Ground-state bootstrap of two planar rotors with gear-like coupling

The angles φⱼ have period 2π, and nⱼ = −i ∂/∂φⱼ has no cut-off. H = n₁² + n₂² + V, with
  V = −6 cos φ₂ − 2 cos 2φ₁ − 4 cos(2φ₁ + φ₂).
Bound the ground energy E₀ on both sides.

Bounds are rounded outwards (lower ones down, upper ones up). Gaps and growth factors come from the printed numbers.

The ground state is invariant under φ₁ → φ₁ + π and (φ₁, φ₂) → (−φ₁, −φ₂). For an angle θ, write i[H, θ] = 2κm with [θ, m] = i, and V′ = i[m, V]. The stationarity of m sin tθ is the recursion 2κt⟨m cos tθ m⟩ = ⟨V′ sin tθ⟩ − ½κt³⟨cos tθ⟩. For instance, at t = 1:
  θ = 2φ₁ + φ₂: κ = 5, m = 0.4n₁ + 0.2n₂, V′ = 1.2 sin φ₂ + 1.6 sin 2φ₁ + 4 sin(2φ₁ + φ₂)
    ⟨m cos θ m⟩ = 0.2 + 0.08⟨cos φ₂⟩ + 0.06⟨cos 2φ₁⟩ − 0.25⟨cos(2φ₁ + φ₂)⟩ − 0.06⟨cos(2φ₁ + 2φ₂)⟩ − 0.08⟨cos(4φ₁ + φ₂)⟩ − 0.2⟨cos(4φ₁ + 2φ₂)⟩
  θ = 2φ₁: κ = 4, m = 0.5n₁, V′ = 2 sin 2φ₁ + 4 sin(2φ₁ + φ₂)
    ⟨m cos θ m⟩ = 0.125 + 0.25⟨cos φ₂⟩ − 0.25⟨cos 2φ₁⟩ − 0.125⟨cos 4φ₁⟩ − 0.25⟨cos(4φ₁ + φ₂)⟩
  θ = φ₂: κ = 1, m = n₂, V′ = 6 sin φ₂ + 4 sin(2φ₁ + φ₂)
    ⟨m cos θ m⟩ = 1.5 − 0.25⟨cos φ₂⟩ + ⟨cos 2φ₁⟩ − 1.5⟨cos 2φ₂⟩ − ⟨cos(2φ₁ + 2φ₂)⟩

For a real periodic F, H is the local energy ε = (H exp F)/exp F plus a positive form in the operators ∂ⱼ − ∂ⱼF. Take
  F = 1.6 cos φ₂ + 0.4 cos 2φ₁ + 0.3 cos(2φ₁ + φ₂)
  ∂₁F = −0.8 sin 2φ₁ − 0.6 sin(2φ₁ + φ₂)
  ∂₂F = −1.6 sin φ₂ − 0.3 sin(2φ₁ + φ₂)
  ε = −1.825 − 4.88 cos φ₂ − 0.88 cos 2φ₁ + 1.28 cos 2φ₂ − 2.5 cos(2φ₁ + φ₂) + 0.32 cos 4φ₁ + 0.48 cos(2φ₁ + 2φ₂) + 0.48 cos(4φ₁ + φ₂) + 0.225 cos(4φ₁ + 2φ₂)
A sum of squares proves ε ≥ −7.6, so E₀ ≥ −7.6. With more harmonics,
  F = 2.05 cos φ₂ + 0.45 cos 2φ₁ − 0.09 cos 2φ₂ + 0.51 cos(2φ₁ + φ₂) − 0.05 cos(2φ₁ + 2φ₂) − 0.04 cos(4φ₁ + φ₂)
  ε = −3.1963 − 4.346 cos φ₂ − 1.0799 cos 2φ₁ + 1.83125 cos 2φ₂ − 1.101 cos(2φ₁ + φ₂) + 0.0718 cos(2φ₁ − φ₂) − 0.369 cos 3φ₂ + 0.487 cos 4φ₁ + 0.6455 cos(2φ₁ + 2φ₂) + 0.0162 cos 4φ₂ + 0.238 cos(4φ₁ + φ₂) − 0.0072 cos(4φ₁ − φ₂) − 0.2968 cos(2φ₁ + 3φ₂) + 0.47825 cos(4φ₁ + 2φ₂) + 0.018 cos(2φ₁ + 4φ₂) − 0.144 cos(6φ₁ + φ₂) − 0.1458 cos(4φ₁ + 3φ₂) − 0.1836 cos(6φ₁ + 2φ₂) + 0.01 cos(4φ₁ + 4φ₂) + 0.02 cos(6φ₁ + 3φ₂) + 0.0136 cos(8φ₁ + 2φ₂)
Now ε ≥ −7.22, so E₀ ≥ −7.22.

At level L, an operator O combines products of up to L of V's exponentials, and of up to L − 1 with one nⱼ. Every state has ⟨O†O⟩ ≥ 0, and the ground state is stationary and has ⟨O†[H, O]⟩ ≥ 0 too. The least and greatest ⟨H⟩ that they allow bound E₀, by exactly checked semidefinite duals. The gap is from the lower bound to the best trial energy, relative to the zero-point energy, E₀ − min V ≈ 5.06.

L | operators | lower, from ⟨O†O⟩ alone | lower | upper | gap | seconds
1 | 9 | −7.48 | −7.35 | none | 0.081 | 0.05
2 | 33 | −6.991 | −6.9440 | −5.94 | 5.7×10⁻⁴ | 0.3
3 | 75 | −6.9498 | −6.941163 | −6.80 | 5.5×10⁻⁶ | 3

Trial states give E₀ ≤ −6.80 (a product state) and E₀ ≤ −6.941135 (all |nⱼ| ≤ 15). The bootstrap's upper bound can't pass about −6.911, the ground energy with n shifted by (0.5, 0.5), whose commutators are the same. With constraints left out at level 2:

restriction | lower | distance from the best trial energy grows by
no exponential multiplies an nⱼ | −7.05 | ×38
no product of two exponentials | −6.990 | ×17
no new operator uses 2φ₁ + φ₂ | −6.955 | ×4.8
no new operator uses 2φ₁ | −6.962 | ×7.3
no new operator uses φ₂ | −6.964 | ×8.0

The constraints bound other means too. The last two columns are uncertified.

mean of | certified at level 2, with ⟨H⟩ ≤ the trial energy | an optimum of ⟨O†O⟩ ≥ 0 at level 1 | product state
cos(2φ₁ + φ₂) | [0.647, 0.662] | 0.67 | 0.60
cos φ₂ | [0.8679, 0.8692] | 0.87 | 0.88
cos 2φ₁ | [0.661, 0.677] | 0.68 | 0.68
n₁² | [1.243, 1.326] | 0.97 | 1.26
n₁n₂ | [0.261, 0.275] | 0.22 | 0 within 10⁻⁴
n₂² | [0.9406, 0.9470] | 0.82 | 0.98

The harmonic approximation min V + ½Σω, with min V ≈ −12 and ω ≈ 3.57, 7.43, gives −6.5, which is provably too high.